Weighted cluster bounds for the extended Hubbard model on a chain with four-rings and four sites per cell at n = 1

Spin-½ electrons move on an infinite one-dimensional lattice with sites A, B, C and D in each cell. Each cell's bonds, with the far end's cell offset in brackets, are of four types:
  α: A–D
  β: B–D, C–D
  γ: A–A(1)
  δ: D–D(1)
Coordination numbers are 3 for A, 1 for B and C, and 5 for D.

  H = Σ_bonds [−t T_ij + V q_i q_j] + Σ_sites (U/2) q_i²,

with T_ij = Σ_σ (c†_iσ c_jσ + h.c.) and q_i = n_i − 1. Here t = 1, V = 0.5 and U = 8. There is n = 1 electron per site, and e is the ground-state energy per site. How well do clusters of 2 to 8 sites bound e from below?

Bounds are rounded outwards (lower ones down, upper ones up), and levels are rounded down unless marked “about”. Unless stated otherwise, gaps and percentages come from the printed numbers.

Single bonds. Sharing each site's terms equally among its bonds writes H as a sum of two-site operators h.
  α, 1 per cell (1 = A, 2 = D): h = −T_12 + 0.5 q_1 q_2 + (4/3) q_1² + 0.8 q_2². With N = 0 to 4 electrons the lowest levels are 79/30, 16/15 − (1/15)√241 ≥ 0.0317, −1.3437, 16/15 − (1/15)√241 ≥ 0.0317 and 79/30.
  β, 2 per cell (1 = B, 2 = D): h = −T_12 + 0.5 q_1 q_2 + 4 q_1² + 0.8 q_2². The levels are 5.3, 2.4 − 0.2√89 ≥ 0.5132, −0.7865, 2.4 − 0.2√89 ≥ 0.5132 and 5.3.
  γ, 1 per cell (1 = A, 2 = A): h = −T_12 + 0.5 q_1 q_2 + (4/3)(q_1² + q_2²). The levels are 19/6, 1/3, 13/12 − (1/12)√745 ≥ −1.1913, 1/3 and 19/6.
  δ, 1 per cell (1 = D, 2 = D): h = −T_12 + 0.5 q_1 q_2 + 0.8(q_1² + q_2²). The levels are 2.1, −0.2, 0.55 − 0.05√1721 ≥ −1.5243, −0.2 and 2.1.
The minima add, so e ≥ [−1.3437 + 2 × (−0.7865) − 1.1913 − 1.5243]/4 ≥ −1.4081.

Upper bounds come from trial states. Uncorrelated sites, filled at random so as to minimize just the on-site terms, have energy 0. A Hartree–Fock state in a doubled cell (local spins up to 0.48, hardly any net spin) gives e ≤ −0.3140. Matrix-product states of bond dimension 16, 40 and 100 give e ≤ −0.3582, −0.3639 and −0.3652. A gap is the distance from a lower bound to −0.3652, relative to the energy 0.3652 gained over the uncorrelated sites.

Anderson's clusters. Averaging a ground state over the lattice's symmetries keeps its energy and gives equivalent terms equal means. The equivalent sites are B ~ C. So if a cluster operator h has the same total coefficient, for each type of term, as one cell of H, then 4e = ⟨h⟩, which is at least the lowest level λ of h over all sectors of particle number and Sᶻ. Particle–hole symmetry makes a chemical potential unnecessary. A cluster's means refer to the lowest state of h, or to a mixture if there are several. Several clusters (I, II, …) may share h, and then their λ add. In equal sharing, each of them counts once for every symmetric copy that it has per cell. The table gives the lower bound on e when each total is shared equally, and when the shares are optimized. Sites are named by position, so B1 is site B of cell 1.
row | sites | shape | bonds | largest sector | equal weights | optimized | gap | seconds
(a) | A0 B0 D0; A0 D0 A1; A0 D0 D1 | path; path; path | 1α 1β; 1α 1γ; 1α 1δ | 9 | −1.1419 | −0.9555 | 162% | 0.2
(b) | A0 B0 D0; B0 D0 D1; A0 A1 A2 | path; path; path | 1α 1β; 1β 1δ; 2γ | 9 | −0.9194 | −0.8649 | 137% | 0.1
(c) | A0 D0 A1 D1; A0 B0 C0 D0 | 4-ring; star | 2α 1γ 1δ; 1α 2β | 36 | −0.8758 | −0.7882 | 116% | 0.1
(d) | A0 B0 D0 A1; B0 C0 D0 D1 | path; star | 1α 1β 1γ; 2β 1δ | 36 | −0.8584 | −0.7147 | 96% | 0.2
(e) | A0 B0 D0 A1 D1 | 4-ring, one dangling site | 2α 1β 1γ 1δ | 100 | −0.7084 | −0.6642 | 82% | 0.1
(f) | A0 B0 C0 D0 A1 D1 | 4-ring, two dangling sites | 2α 2β 1γ 1δ | 400 | −0.6068 | −0.5751 | 57% | 0.3
(g) | A0 D0 A1 B1 D1 A2 | 4-ring, two dangling sites | 2α 1β 2γ 1δ | 400 | −0.6625 | −0.5723 | 57% | 0.5
(h) | A0 D0 A1 B1 D1 A2 D2 | two 4-rings, one dangling site | 3α 1β 2γ 2δ | 1225 | −0.6367 | −0.5145 | 41% | 1
(i) | A0 D0 A1 B1 C1 D1 D2 | 4-ring, three dangling sites | 2α 2β 1γ 2δ | 1225 | −0.5893 | −0.5049 | 38% | 0.9
(j) | A0 D0 A1 B1 C1 D1 A2 D2 | two 4-rings, two dangling sites | 3α 2β 2γ 2δ | 4900 | −0.5191 | −0.4102 | 12% | 3
With equal weights (h) loses to some smaller cluster. Optimized, (h) with 7 sites beats every equal-weight row. At equal size, optimized (i) beats (h) despite having fewer bonds.

Number the sites as listed, from 1. Row (a) has bonds α 13, β 23 in I, α 12, γ 13 in II and α 12, δ 23 in III. Its optimized weights round to
  h on I = −0.33 T_13 − 2 T_23 + 0.01 q_1² + 8 q_2² + 0.13 q_3² − 0.41 q_1 q_3 + q_2 q_3.
  h on II = −0.34 T_12 − T_13 + 2.93 q_1² + 1.06 q_3² + 0.46 q_1 q_2 + 0.5 q_1 q_3.
  h on III = −0.33 T_12 − T_23 + 2.83 q_2² + 1.04 q_3² + 0.45 q_1 q_2 + 0.5 q_2 q_3.
With 0, 1, 2, … electrons the lowest levels are about 8.73, −0.73, −1.856, −1.854, −1.856, −0.73, 8.73 on I; 4.95, 0.66, −0.975, −0.974, −0.975, 0.66, 4.95 on II; 4.82, 0.63, −0.994, −0.993, −0.994, 0.63, 4.82 on III. The proved minima give e ≥ [−1.8558 − 0.9746 − 0.9939]/4 ≥ −0.9561. A separate certificate, not shown, has less rounded coefficients, and its own minima over all particle numbers give −0.9555.

Row (f) has bonds α 14 56, β 24 34, γ 15, δ 46. Its optimized weights round to
  h = −0.6 T_14 − 0.4 T_56 − 2(T_24 + T_34)/2 − T_15 − T_46 + 1.95 q_1² + 2.05 q_5² + 8(q_2² + q_3²)/2 + 4.3 q_4² − 0.3 q_6² + 0.91 q_1 q_4 − 0.41 q_5 q_6 + (q_2 q_4 + q_3 q_4)/2 + 0.5 q_1 q_5 + 0.5 q_4 q_6.
The levels are about 18.50, 10.92, 6.12, 2.58, −0.60, −2.304, −2.300, −2.304, −0.60, 2.58, 6.12, 10.92, 18.50. The proved minimum gives e ≥ −2.3038/4 ≥ −0.5760. A separate certificate with less rounded coefficients gives −0.5751.

Row (g) has bonds α 12 35, β 45, γ 13 36, δ 25. Its optimized weights round to
  h = −0.05 T_12 − 0.95 T_35 − 2 T_45 − 0.54 T_13 − 0.46 T_36 − T_25 + 0.04 q_1² + 3.54 q_3² + 0.42 q_6² + 8 q_4² − 0.17 q_2² + 4.17 q_5² − 0.14 q_1 q_2 + 0.64 q_3 q_5 + q_4 q_5 − 0.08 q_1 q_3 + 0.58 q_3 q_6 + 0.5 q_2 q_5.
The levels are about 18.50, 8.37, 2.15, −1.62, −2.280, −2.288, −2.289, −2.288, −2.280, −1.62, 2.15, 8.37, 18.50. The proved minimum gives e ≥ −2.2890/4 ≥ −0.5723.

Row (j) has bonds α 12 36 78, β 46 56, γ 13 37, δ 26 68. In its certificate, h is the sum over rows of the coefficient times the average of the operators.
operators | equal share | mean at equal shares (uncertified) | optimized coefficient, rounded
T_ij on α bonds, total −1:
  T_12, T_78 | 2/3 | 0.60 | −0.11
  T_36 | 1/3 | 0.21 | −0.89
q_i² on A, total 4:
  q_1², q_7² | 2/3 | 0.12 | 0.76
  q_3² | 1/3 | 0.16 | 3.24
q_i² on D, total 4:
  q_2², q_8² | 2/3 | 0.08 | −0.03
  q_6² | 1/3 | 0.21 | 4.03
q_i q_j on α bonds, total 0.5:
  q_1 q_2, q_7 q_8 | 2/3 | −0.03 | 0.09
  q_3 q_6 | 1/3 | −0.01 | 0.41
The terms that leave no choice add −2(T_46 + T_56)/2 − (T_13 + T_37)/2 − (T_26 + T_68)/2 + 8(q_4² + q_5²)/2 + (q_4 q_6 + q_5 q_6)/2 + 0.5(q_1 q_3 + q_3 q_7)/2 + 0.5(q_2 q_6 + q_6 q_8)/2.
The levels are about 18.50, 11.43, 6.47, 2.70, −0.42, −1.19, −1.55, −1.642, −1.641, −1.642, −1.55, −1.19, −0.42, 2.70, 6.47, 11.43, 18.50. The proved minimum gives e ≥ −1.6417/4 ≥ −0.4105. A separate certificate with less rounded coefficients gives −0.4102. Equal weights let ⟨T_12⟩ exceed ⟨T_36⟩ by 0.39, and the optimum brings both to about 0.45.

Reweighting (j) gains 0.1089, or 71% of its gap at equal weights. By the unrounded bounds of separate runs, reweighting only q_i² gives 35% of that gain, only T_ij gives 8% and only q_i q_j gives 3%. Reweighting all but q_i² gives 9%, all but T_ij gives 66% and all but q_i q_j gives over 99%.

The gap 0.0450 of (j) splits among the terms of H by the difference of their uncertified means:
term | coefficient per site | mean in the bound | in the best trial state | part of the gap
T_ij on α bonds | −0.25 | 0.4477 | 0.4311 | 0.004
T_ij on β bonds | −0.5 | 0.6029 | 0.6325 | −0.015
T_ij on γ bonds | −0.25 | 0.8325 | 0.5890 | 0.061
T_ij on δ bonds | −0.25 | 0.5847 | 0.4021 | 0.046
q_i² on A | 1 | 0.1363 | 0.0984 | −0.038
q_i² on B and C | 2 | 0.0428 | 0.0424 | −0.001
q_i² on D | 1 | 0.1579 | 0.1419 | −0.016
q_i q_j on α bonds | 0.125 | −0.0226 | −0.0219 | 0.00009
q_i q_j on β bonds | 0.25 | −0.0336 | −0.0364 | −0.001
q_i q_j on γ bonds | 0.125 | −0.0546 | −0.0331 | 0.003
q_i q_j on δ bonds | 0.125 | −0.0334 | −0.0196 | 0.002

Result: −0.4102 ≤ e ≤ −0.3652, a gap of 12%. The lower bound comes from the separate certificate for row (j). The best mean-field energy found, −0.3140, is too high by 0.0512 to 0.0962.